Classical Heisenberg spins on the pyrochlore lattice, with J₁, J₂, J₃ and J₄

The infinite pyrochlore lattice has sites (0,0,0), (1,1,0), (1,0,1), (0,1,1), repeated with periods (2,2,0), (2,0,2) and (0,2,2), with metric R² = x² + y² + z². Each site has a classical unit vector S in three dimensions, and H = Σ J Sᵢ·Sⱼ, counting each pair once, with couplings labelled by symmetry class.

class | R² | example | pairs per site
1 | 2 | (0,0,0) to (1,1,0) | 3
2 | 6 | (0,0,0) to (2,−1,1) | 6
3 | 8 | (0,0,0) to (−2,2,0), no site at its midpoint | 3
4 | 10 | (0,0,0) to (−3,1,0) | 6

Bound the ground-state energy per site, E₀, for (J₁, J₂, J₃, J₄) = (10, 6, 6, 3), (20, 7, 4, 2), (3, 1, 1, 1) and (4, 1, 1, −1).

Upper bounds given as decimals are rounded up. Gaps come from the printed bounds.

The Luttinger–Tisza method relaxes |S| = 1 on every site to ⟨|S|²⟩ = 1 on average. The energy is then a quadratic form in Fourier modes, so E₀ ≥ min λ(k), where λ is the lowest eigenvalue of Λ = ½ Σ J e^(ik·r), summed over the separations r from one sublattice to another. Here k·r = ux + vy + wz, and the sublattices are those of (0,0,0), (0,1,1), (1,0,1) and (1,1,0). The nonzero upper entries are
Λ₁₁ = J₃(cos(2u−2w) + cos(2u−2v) + cos(2v−2w))
Λ₁₂ = J₁ cos(v+w) + J₂(cos(2u+v−w) + cos(2u−v+w)) + J₄(cos(3v−w) + cos(v−3w))
Λ₁₃ = J₁ cos(u+w) + J₂(cos(u+2v−w) + cos(u−2v−w)) + J₄(cos(3u−w) + cos(u−3w))
Λ₁₄ = J₁ cos(u+v) + J₂(cos(u−v+2w) + cos(u−v−2w)) + J₄(cos(3u−v) + cos(u−3v))
Λ₂₂ = J₃(cos(2u+2v) + cos(2u+2w) + cos(2v−2w))
Λ₂₃ = J₁ cos(u−v) + J₂(cos(u+v+2w) + cos(u+v−2w)) + J₄(cos(3u+v) + cos(u+3v))
Λ₂₄ = J₁ cos(u−w) + J₂(cos(u+2v+w) + cos(u−2v+w)) + J₄(cos(3u+w) + cos(u+3w))
Λ₃₃ = J₃(cos(2u+2v) + cos(2u−2w) + cos(2v+2w))
Λ₃₄ = J₁ cos(v−w) + J₂(cos(2u+v+w) + cos(2u−v−w)) + J₄(cos(3v+w) + cos(v+3w))
Λ₄₄ = J₃(cos(2u+2w) + cos(2u−2v) + cos(2v+2w))

Symmetric points of the zone, with some exact eigenvalues, are:
k₁ = (0°, 0°, 0°): 3J₃ − J₁ − 2J₂ − 2J₄ (×3), 3J₁ + 6J₂ + 3J₃ + 6J₄
k₂ = (90°, 0°, 0°): 2J₂ − J₁ − J₃ − 2J₄ (×2), J₁ − 2J₂ − J₃ + 2J₄ (×2)
k₃ = (90°, 45°, 0°): J₁ − 2J₂ − J₃ (×2), 2J₂ − J₁ − J₃ (×2)
k₄ = (45°, 45°, 45°): 2J₁ − J₃ − 4J₄, 2J₄ − J₁ − J₃ (×2), 3J₃

For (10, 6, 6, 3), in terms of each class's mean C = ⟨Sᵢ·Sⱼ⟩, the energy per site is E = 30C₁ + 36C₂ + 18C₃ + 18C₄ ≥ −102. A squared sum of the spins a, b, c, … of a cluster is never negative, and averaging it over the cluster's symmetry images constrains these means. Brackets give the classes of its pairs.
On the regular tetrahedron a (0,0,0), b (1,1,0), c (1,0,1), d (0,1,1) [all pairs in class 1], ⟨|a + b + c + d|²⟩ = 4 + 12C₁, so L₁ = 1 + 3C₁ ≥ 0.
On the 12-site cluster a (1,1,0), b (2,2,0), c (1,0,1), d (0,1,1), e (3,2,1), f (2,3,1), g (2,0,2), k (3,1,2), l (0,2,2), m (1,3,2), o (2,1,3), p (1,2,3) [ab, ac, ad, be, bf, cd, cg, dl, ef, ek, fm, gk, go, ko, lm, lp, mp, op in class 1; ae, af, ag, al, bc, bd, bk, bm, ck, cl, co, dg, dm, dp, eg, em, eo, fk, fl, fp, gp, kp, lo, mo in 2; ak, am, bg, bl, ce, cp, df, do, ep, fo, gl, km in 3; ao, ap, bo, bp, cf, cm, de, dk, el, fg, gm, kl in 4], ⟨|a + b + c + d + e + f + g + k + l + m + o + p|²⟩ = 12 + 36C₁ + 48C₂ + 24C₃ + 24C₄, so L₂ = 1 + 3C₁ + 4C₂ + 2C₃ + 2C₄ ≥ 0. So E + 10 = L₁ + 9L₂ ≥ 0.
In floating point, λ = −10, −10, −8, −10 at the symmetric points. The least found is −10, at k₁, k₂ and k₄.
Collinear spins at azimuth k·r + φ on the site at r (one φ for each sublattice), with k = (0°, 0°, 0°), φ = (0°, 180°, 180°, 0°), all at polar angle 90° (as whenever none is given), have C = (−1/3, −1/3, 1, −1/3) and E = −10. So E₀ = −10. Relative to the size of the upper bound, the gaps were 920% (bonds) and 0 (squares). The lower bound used only ⟨|S|²⟩ = 1, so it holds for every mode. The uniform mode has eigenvalue 102, so at magnetization M, E ≥ −10 + 112M², and a field h ≥ 224, which adds −hM, saturates the spins.

For (20, 7, 4, 2), E = 60C₁ + 42C₂ + 12C₃ + 12C₄ ≥ −126.
On the tetrahedron a (−1,−1,0), b (0,0,0), c (1,0,1), d (0,1,1) [ab, bc, bd, cd in 1; ac, ad in 2], ⟨|a + b + c + d|²⟩ = 4 + 8C₁ + 4C₂, so L₃ = 1 + 2C₁ + C₂ ≥ 0. So E + 26 = 2L₁ + 6L₂ + 18L₃ ≥ 0.
Here λ = −26, −14, −10, −20 at the symmetric points. The least found is −26, at k₁.
Collinear spins with k = (0°, 0°, 0°), φ = (0°, 180°, 0°, 180°) have C = (−1/3, −1/3, 1, −1/3) and E = −26. So E₀ = −26. The gaps were 385% (bonds) and 0 (squares).

For (3, 1, 1, 1), E = 9C₁ + 6C₂ + 3C₃ + 6C₄ ≥ −24.
On a (3,−1,0), b (4,0,0), c (1,1,0), d (2,2,0), e (2,−1,1), f (1,0,1), g (4,1,1), k (3,2,1) [ab, ae, bg, cd, cf, dk, ef, gk in 1; af, ag, be, bk, ce, ck, df, dg in 2; ac, bd, eg, fk in 3; ad, ak, bc, bf, cg, de, ek, fg in 4], ⟨|a + b + c + d + e + f + g + k|²⟩ = 8 + 16C₁ + 16C₂ + 8C₃ + 16C₄, so L₄ = 1 + 2C₁ + 2C₂ + C₃ + 2C₄ ≥ 0. So E + 4 = L₁ + 3L₄ ≥ 0.
Here λ = −4, −4, −2, −2 at the symmetric points. The least found is −4, at k₁ and k₂.
Collinear spins with k = (0°, 0°, 0°), φ = (0°, 180°, 180°, 0°) have C = (−1/3, −1/3, 1, −1/3) and E = −4. So E₀ = −4. The gaps were 500% (bonds) and 0 (squares).

For (4, 1, 1, −1), E = 12C₁ + 6C₂ + 3C₃ − 6C₄ ≥ −27.
On the tetrahedron a (0,0,0), b (−3,1,0), c (−3,0,1), d (0,1,1) [ad, bc in 1; ab, ac, bd, cd in 4], ⟨|a − b − c + d|²⟩ = 4 + 4C₁ − 8C₄, so L₅ = 1 + C₁ − 2C₄ ≥ 0.
On a (1,1,0), b (2,2,0), c (1,0,1), d (0,1,1), e (2,0,2), f (0,2,2) [ab, ac, ad, cd, ce, df in 1; ae, af, bc, bd, cf, de in 2; be, bf, ef in 3], ⟨|a + b + c + d + e + f|²⟩ = 6 + 12C₁ + 12C₂ + 6C₃, so L₆ = 1 + 2C₁ + 2C₂ + C₃ ≥ 0. So E + 7 = L₁ + 3L₅ + 3L₆ ≥ 0.
Here λ = −1, −1, −3, −7 at the symmetric points. The least found is −7, at k₄.
Coplanar spins with k = (0°, 56.7°, 0°), φ = (0°, 180°, 0°, 180°) have C = (−0.03268, −0.49840, 0.06857, 0.47870) and E ≤ −6.0490. Coplanar spins with periods (2,0,2), (2,4,−2), (−2,4,2), pointing along [−1,0,0] at (0,0,0), (0,2,2), (4,1,1), (2,3,1); [0,1,0] at (1,1,0), (3,3,0), (5,0,1), (1,2,3); [0,−1,0] at (1,0,1), (5,1,0), (3,2,1), (1,3,2); [1,0,0] at (0,1,1), (4,0,0), (2,2,0), (0,3,3), have C = (−1/3, 0, −1/3, 1/3) and E = −7. So E₀ = −7. The gaps were 286% (bonds) and 0 (squares).